Bounds on CH₂⁶⁺ (isosceles triangle with apex angle 120°, R = 0.6 bohr) carried over from other molecules

Two electrons move in the continuum around fixed nuclei: H(1) and H(2) are each a distance R from C, at an angle of 120°, where R = 0.6. In atomic units Ĥ = h₁ + h₂ + 1/r₁₂, with h = −∇²/2 − 1/r_H(1) − 6/r_C − 1/r_H(2). Energies omit the nuclear repulsion, 2·6/0.6 + 1/1.039 ≈ 20.962. The point group is C2v, with H(1) at (0, 0.52, −0.23), C at (0, 0, 0.07) and H(2) at (0, −0.52, −0.23). How well do certified results for other charges and sizes bound the energy E of its lowest singlet and triplet, with no new integral?

Bounds are rounded outwards (lower ones down, upper ones up), with L/κ and its weighted sum rounded down and the cost of missing charge up. Percentages come from the printed numbers.

Let another molecule have the certified lower bound L, and fit on some of these centres when enlarged κ times. Scaling gives κT − ΣZ/r + 1/r₁₂ ≥ L/κ with its charges Z, where T is the kinetic energy. Averaging over equivalent placings shares those charges out. From a library of solved molecules of comparable charge and size, a linear program picks some, with weights w that use no more repulsion than Ĥ has (Σw ≤ 1), and leave a share t = 1 − Σwκ ≥ 0 of T. If charges totalling z are missing once w is rounded down, they and tT are bounded like a hydrogenic atom, which costs z²/t for singlets and 5z²/(8t) for triplets. Then E is at least Σ wL/κ less that cost. Each row names a molecule, its charges and the centres that it is put on, and κ is the first two centres' distance here over that in the molecule (rounded up if irrational).

singlets of diatomics | L | κ | Z at H(1) | Z at C | L/κ | w
BH⁴⁺ (5, 1) on C, H(1) | −24.552 | 0.6/0.8 = 0.75 | 0.5 | 5 | −32.736 | 1/3
CLi⁷⁺ (6, 3) on C, H(1) | −42.798 | 0.6/0.6 = 1 | 1.5 | 6 | −42.798 | 0.5
OH⁷⁺ (8, 1) on C, H(1) | −64.160 | 0.6/0.4 = 1.5 | 0.5 | 8 | −42.774 | 1/6
weighted sum |  | 1 | 1 | 6 | −39.4400 | 1

No charge is missing, so E ≥ −39.4400.

singlets of up to three centres | L | κ | Z at H(1) | Z at C | L/κ | w
LiH₂³⁺ (1, 3, 1) on H(1), C, H(2) | −10.510 | 0.6/1.25 = 0.48 | 1 | 3 | −21.896 | 0.516
BeHe₂⁶⁺ (2, 4, 2) on H(1), C, H(2) | −21.790 | 0.6/1 = 0.6 | 2 | 4 | −36.317 | 0.161
FH⁸⁺ (9, 1) on C, H(1) | −80.543 | 0.6/0.4 = 1.5 | 0.5 | 9 | −53.696 | 0.322
weighted sum |  | 0.82728 | 0.999 | 5.09 | −34.4355 | 0.999

With z = 2·0.001 + 0.91 and t = 0.17272, E ≥ −34.4355 − 4.8156 = −39.2511. From above, the library's best singlet trial function for this shape, that of LiH₂³⁺ (1, 3, 1) on H(1), C, H(2), with κ = 0.48, has T ≤ 7.292, 1/r₁₂ ≤ 1.566 and Σ1/r ≥ 1.644 at H(1)/H(2) and 5.358 at C, so E ≤ 7.292/0.48² + (1.566 − 2·1.644 − 6·5.358)/0.48 ≤ −38.913.

triplets of diatomics | L | κ | Z at H(1) | Z at C | L/κ | w
BH⁴⁺ (5, 1) on C, H(1) | −17.442 | 0.6/0.8 = 0.75 | 0.5 | 5 | −23.256 | 0.4
CLi⁷⁺ (6, 3) on C, H(1) | −33.921 | 0.6/0.6 = 1 | 1.5 | 6 | −33.921 | 0.4
OHe⁸⁺ (8, 2) on C, H(1) | −48.950 | 0.6/0.4 = 1.5 | 1 | 8 | −32.634 | 0.2
weighted sum |  | 1 | 1 | 6 | −29.3976 | 1

No charge is missing, so E ≥ −29.3976.

triplets of up to three centres | L | κ | Z at H(1) | Z at C | L/κ | w
LiH₂³⁺ (1, 3, 1) on H(1), C, H(2) | −8.211 | 0.6/1.25 = 0.48 | 1 | 3 | −17.107 | 0.834
BeH₂⁴⁺ (1, 4, 1) on H(1), C, H(2) | −13.843 | 0.6/0.8 = 0.75 | 1 | 4 | −18.458 | 0.165
weighted sum |  | 0.52407 | 0.999 | 3.162 | −17.3129 | 0.999

With z = 2·0.001 + 2.838 and t = 0.47593, E ≥ −17.3129 − 10.5919 = −27.9048. From above, the library's best triplet trial function for this shape, that of BeH₂⁴⁺ (1, 4, 1) on H(1), C, H(2), with κ = 0.75, has T ≤ 10.684, 1/r₁₂ ≤ 1.009 and Σ1/r ≥ 2.579 at H(1)/H(2) and 5.094 at C, so E ≤ 10.684/0.75² + (1.009 − 2·2.579 − 6·5.094)/0.75 ≤ −27.290.

Solving this system directly shows the losses. In brackets is each bound's distance from the direct upper bound, relative to the ionization energy (the ion's ground energy, from a separate trial function, less this level's upper bound: −21.340 + 39.080 = 17.740 for ¹A₁, −21.340 + 27.579 = 6.239 for ³B₂):

spin | direct enclosure | direct, without electron repulsion | carried lower bounds | carried upper bound
singlet | [−39.0806189, −39.0805974] | −42.686 (20%) | −39.4400 (2.0%), −39.2511 (0.96%) | −38.913 (0.94%)
triplet | [−27.580064, −27.579921] | −29.065 (24%) | −29.3976 (29%), −27.9048 (5.2%) | −27.290 (4.6%)

The carried bounds alone put the triplet at least 11.0082 above the singlet.